A particle in a wavy disc with the harmonics 5 and 6

A hard wall follows (1.5ρ cos t, ρ sin t), with ρ = 1 + 0.05 cos 5t + 0.02 cos 6t. Bound the lowest eigenvalue λ of the continuum −∇² inside.

Bounds, including those on the sums u and v, are rounded outwards (lower ones down, upper ones up). Percentages come from the printed bounds.

The area is 1.502175π, so Faber–Krahn gives λ ≥ 3.849. In polar coordinates, these two sums solve −∇²ψ = k²ψ exactly, for k = 2.03 and 2.08:

u = J₀(2.03r) + 0.02 J₁(2.03r) cos θ + 0.58 J₂(2.03r) cos 2θ − 0.26 J₃(2.03r) cos 3θ − 0.33 J₄(2.03r) cos 4θ + 2.8 J₅(2.03r) cos 5θ + 5.4 J₆(2.03r) cos 6θ
v = J₀(2.08r) + 0.56 J₂(2.08r) cos 2θ − 0.28 J₃(2.08r) cos 3θ − 0.34 J₄(2.08r) cos 4θ + 2.4 J₅(2.08r) cos 5θ + 4.2 J₆(2.08r) cos 6θ

Along the part of the wall that symmetry doesn't repeat, with each term rounded to four decimals and left out if that gives zero:

t | r, θ | u on the wall | v on the wall
0° | 1.605, 0.0° | −0.3347 + 0.0048 + 0.2788 − 0.0916 − 0.0555 + 0.1694 + 0.0950 = 0.0662 | −0.3525 + 0.2661 − 0.1021 − 0.0612 + 0.1602 + 0.0839 = −0.0056
15° | 1.491, 10.1° | −0.2689 + 0.0065 + 0.2647 − 0.0704 − 0.0340 + 0.0793 + 0.0315 = 0.0087 | −0.2924 + 0.2554 − 0.0789 − 0.0377 + 0.0752 + 0.0279 = −0.0505
30° | 1.304, 21.1° | −0.1185 + 0.0085 + 0.1998 − 0.0287 − 0.0030 − 0.0185 − 0.0185 = 0.0211 | −0.1477 + 0.1956 − 0.0324 − 0.0033 − 0.0176 − 0.0164 = −0.0218
45° | 1.230, 33.7° | −0.0465 + 0.0083 + 0.0994 + 0.0108 + 0.0171 − 0.0531 − 0.0210 = 0.0150 | −0.0767 + 0.0977 + 0.0122 + 0.0191 − 0.0508 − 0.0186 = −0.0171
60° | 1.197, 49.1° | −0.0132 + 0.0067 − 0.0361 + 0.0446 + 0.0212 − 0.0199 + 0.0081 = 0.0114 | −0.0435 − 0.0356 + 0.0506 + 0.0237 − 0.0190 + 0.0072 = −0.0166
75° | 1.091, 68.1° | 0.1018 + 0.0041 − 0.1667 + 0.0391 − 0.0007 + 0.0298 + 0.0077 = 0.0151 | 0.0719 − 0.1651 + 0.0446 − 0.0008 + 0.0285 + 0.0068 = −0.0141
90° | 0.980, 90.0° | 0.2300 − 0.2033 − 0.0110 − 0.0063 = 0.0094 | 0.2018 − 0.2024 − 0.0124 − 0.0056 = −0.0186
105° | 0.991, 111.9° | 0.2174 − 0.0043 − 0.1488 − 0.0310 − 0.0005 − 0.0191 + 0.0044 = 0.0181 | 0.1890 − 0.1480 − 0.0354 − 0.0005 − 0.0183 + 0.0040 = −0.0092
120° | 1.140, 130.9° | 0.0480 − 0.0070 − 0.0345 − 0.0399 + 0.0180 + 0.0160 + 0.0062 = 0.0068 | 0.0177 − 0.0341 − 0.0454 + 0.0201 + 0.0153 + 0.0055 = −0.0209
135° | 1.320, 146.3° | −0.1332 − 0.0075 + 0.1043 − 0.0125 + 0.0215 + 0.0726 − 0.0309 = 0.0143 | −0.1621 + 0.1020 − 0.0141 + 0.0240 + 0.0692 − 0.0275 = −0.0085
150° | 1.424, 158.9° | −0.2211 − 0.0071 + 0.2078 + 0.0340 − 0.0039 + 0.0271 − 0.0299 = 0.0069 | −0.2471 + 0.2017 + 0.0382 − 0.0044 + 0.0258 − 0.0265 = −0.0123
165° | 1.453, 169.9° | −0.2423 − 0.0070 + 0.2639 + 0.0673 − 0.0314 − 0.0711 + 0.0274 = 0.0068 | −0.2673 + 0.2555 + 0.0756 − 0.0349 − 0.0675 + 0.0243 = −0.0143
180° | 1.455, 180.0° | −0.2439 − 0.0071 + 0.2814 + 0.0782 − 0.0416 − 0.1128 + 0.0566 = 0.0108 | −0.2689 + 0.2724 + 0.0878 − 0.0461 − 0.1071 + 0.0501 = −0.0118

A fine grid with a bound on the second derivative proves u ≥ 0.0017 and v ≤ −0.0055 on the whole wall. As v(0) = 1, a nodal domain of v lies inside, so λ ≤ 2.08² = 4.3264. If u were negative somewhere inside, that nodal domain would have the level 2.03², and so by Faber–Krahn an area of at least 1.403π. For r ≤ 0.35, |Jₘ(x)| ≤ (x/2)ᵐ/m! gives u ≥ J₀(0.7105) − 0.047 > 0. The remaining area 1.379675π is too small. So u is positive, and by Barta λ ≥ 2.03² = 4.1209. Linear programs for the coefficients, which must leave a margin for the gaps in the grid, give:

highest order | lower | upper | gap/upper | time
0 | 2.24 | 6.21 | 64% | 0.2 s
1 | 2.46 | 6.03 | 59% | 0.3 s
2 | 3.76 | 4.64 | 19% | 0.3 s
4 | 3.79 | 4.54 | 17% | 0.6 s
7 | 4.15 | 4.27 | 2.8% | 0.9 s
11 | 4.194 | 4.226 | 0.76% | 1.2 s
17 | 4.204 | 4.216 | 0.28% | 1.8 s

The best lower bound, 4.204, beats Faber–Krahn by 9.2%.